Free energy of a mixed-spin Heisenberg cluster of seven sites

Quantum spins a, b, d, e, f, g of size 1 and c of size 2 have H = ΣJ S·S′ = a·b + a·d + a·f + b·c + b·g + c·d + c·e + c·f + d·e + e·f. With ħ and Boltzmann's constant 1, bound F = −T ln Z at T = 4.

Bounds are rounded outwards (lower ones down, upper ones up), and the gaps between them come from the printed numbers.

There are 3⁶ × 5 = 3645 states. With X = S(S + 1) = 2 and 6, the means mₙ of Hⁿ over them are m₁ = 0, m₂ = ΣJ²XX′/3 = (6×2² + 4×2×6)/3 = 24 and, with two triangles, cde and cef, m₃ = (2/3)ΣΠ(JX) − ΣJ³XX′/6 = (2/3)(2×24) − 72/6 = 20. Exact integer traces give the next ones as 15136/9, 98228/27, 4903624/27, 52267012/81.

Adding angular momenta, b·(a + c + g) ≥ −5, d·(a + c + e) ≥ −5, a·f ≥ −2 and (c·e + c·f + e·f) ≥ −5, so H ≥ −17. Parallel spins give the ceiling 14.

Z/3645 is the mean over the spectrum of φ(x) = exp(−(1/4)x), whose derivatives alternate in sign. A Gauss, Radau or Lobatto rule replaces the spectrum by a few weighted nodes with the same first K moments. It fixes none, one or both of those two ends as nodes, and the others are the roots of an orthogonal polynomial. By Hermite's remainder it overestimates Z if it has a node at −17, and otherwise underestimates it.
K = 2: Radau gives (24/313) φ(−17) + (289/313) φ(24/17) ≈ 5.375 + 0.649, so F ≥ −39.988.
   Radau gives (49/55) φ(−12/7) + (6/55) φ(14) ≈ 1.368 + 0.003, so F ≤ −34.066.
K = 3: Lobatto gives 0.03501 φ(−17) + 0.8950 φ(−46/107) + 0.06999 φ(14) ≈ 2.454 + 0.997 + 0.002, so F ≥ −37.762.
   Gauss, from the roots of 6x² − 5x − 144, gives (32/59) φ(−9/2) + (27/59) φ(16/3) ≈ 1.67063 + 0.12063, so F ≤ −35.136.
K = 4: Radau, from the roots of 15075x² − 54221x − 302988, gives 0.0118205 φ(−17) + 0.65724 φ(−3.0320) + 0.3309 φ(6.629) ≈ 0.8287 + 1.4026 + 0.0631, so F ≥ −36.127.
   Radau, from the roots of 333x² + 1042x − 5730, gives 0.36186 φ(−5.9980) + 0.6076 φ(2.869) + (87/2851) φ(14) ≈ 1.6209 + 0.2966 + 0.0009, so F ≤ −35.410.
K = 5: Lobatto, from the roots of x² + 0.56392x − 18.310, gives 0.0056986 φ(−17) + 0.479550 φ(−4.57026) + 0.49211 φ(4.0063) + 0.02264 φ(14) ≈ 0.39950 + 1.50329 + 0.18075 + 0.00068, so F ≥ −35.743.
   Gauss, from the roots of x³ − 1.613x² − 68.73x + 18.71, gives 0.19968 φ(−7.6682) + 0.6499 φ(0.2708) + 0.1504 φ(9.010) ≈ 1.3580 + 0.6074 + 0.0158, so F ≤ −35.539.
K = 6: Radau, from the roots of x³ − 5.31427x² − 55.4170x + 93.1022, gives 0.002667 φ(−17) + 0.3060 φ(−6.153) + 0.5873 φ(1.522) + 0.1040 φ(9.945) ≈ 0.187 + 1.425 + 0.401 + 0.009, so F ≥ −35.621.
   Radau, from the roots of x³ + 4.39066x² − 49.9442x − 84.5951, gives 0.115172 φ(−8.92474) + 0.5853 φ(−1.556) + 0.2851 φ(6.090) + 0.01446 φ(14) ≈ 1.0724 + 0.8636 + 0.0622 + 0.0004, so F ≤ −35.574.

Twenty traces took 10 s. Gaps are relative to −T ln 3645 − F, which is 2.78 at the last row's midpoint, and K = 11 is skipped.
K | F ≥ | F ≤ | gap
6 | −35.621 | −35.574 | 1.7%
7 | −35.5935 | −35.5837 | 0.35%
8 | −35.5880 | −35.5860 | 0.072%
9 | −35.58680 | −35.58647 | 0.012%
10 | −35.586615 | −35.586563 | 0.0019%
12 | −35.58657806 | −35.58657709 | 3.5×10⁻⁵%
For the lower bound at K = 6, the bond-by-bond floor −24 gives −35.672, and the floor −13.68 from a certified diagonalization gives −35.604.

The susceptibility has χT = tr M²e^(−H/T)/Z, with M = ΣSᶻ. The same rules bound that trace, on the spectrum weighted by M², and it is divided by the opposite bound on Z. The mean of M² over all states is ΣX/3 = 6, that of M²H is (2/9)ΣJXX′ = 16, and higher powers of H give 5240/27, 35960/27, 1392520/81, 39795496/243. With K = 12:
T | F ≥ | F ≤ | χT ≥ | χT ≤
16 | −131.955 | −131.954 | 5.094 | 5.095
8 | −67.055 | −67.054 | 4.361 | 4.362
4 | −35.587 | −35.586 | 3.296 | 3.297
2 | −21.493 | −21.491 | 2.135 | 2.139
1 | −16.45 | −16.23 | 1.07 | 1.88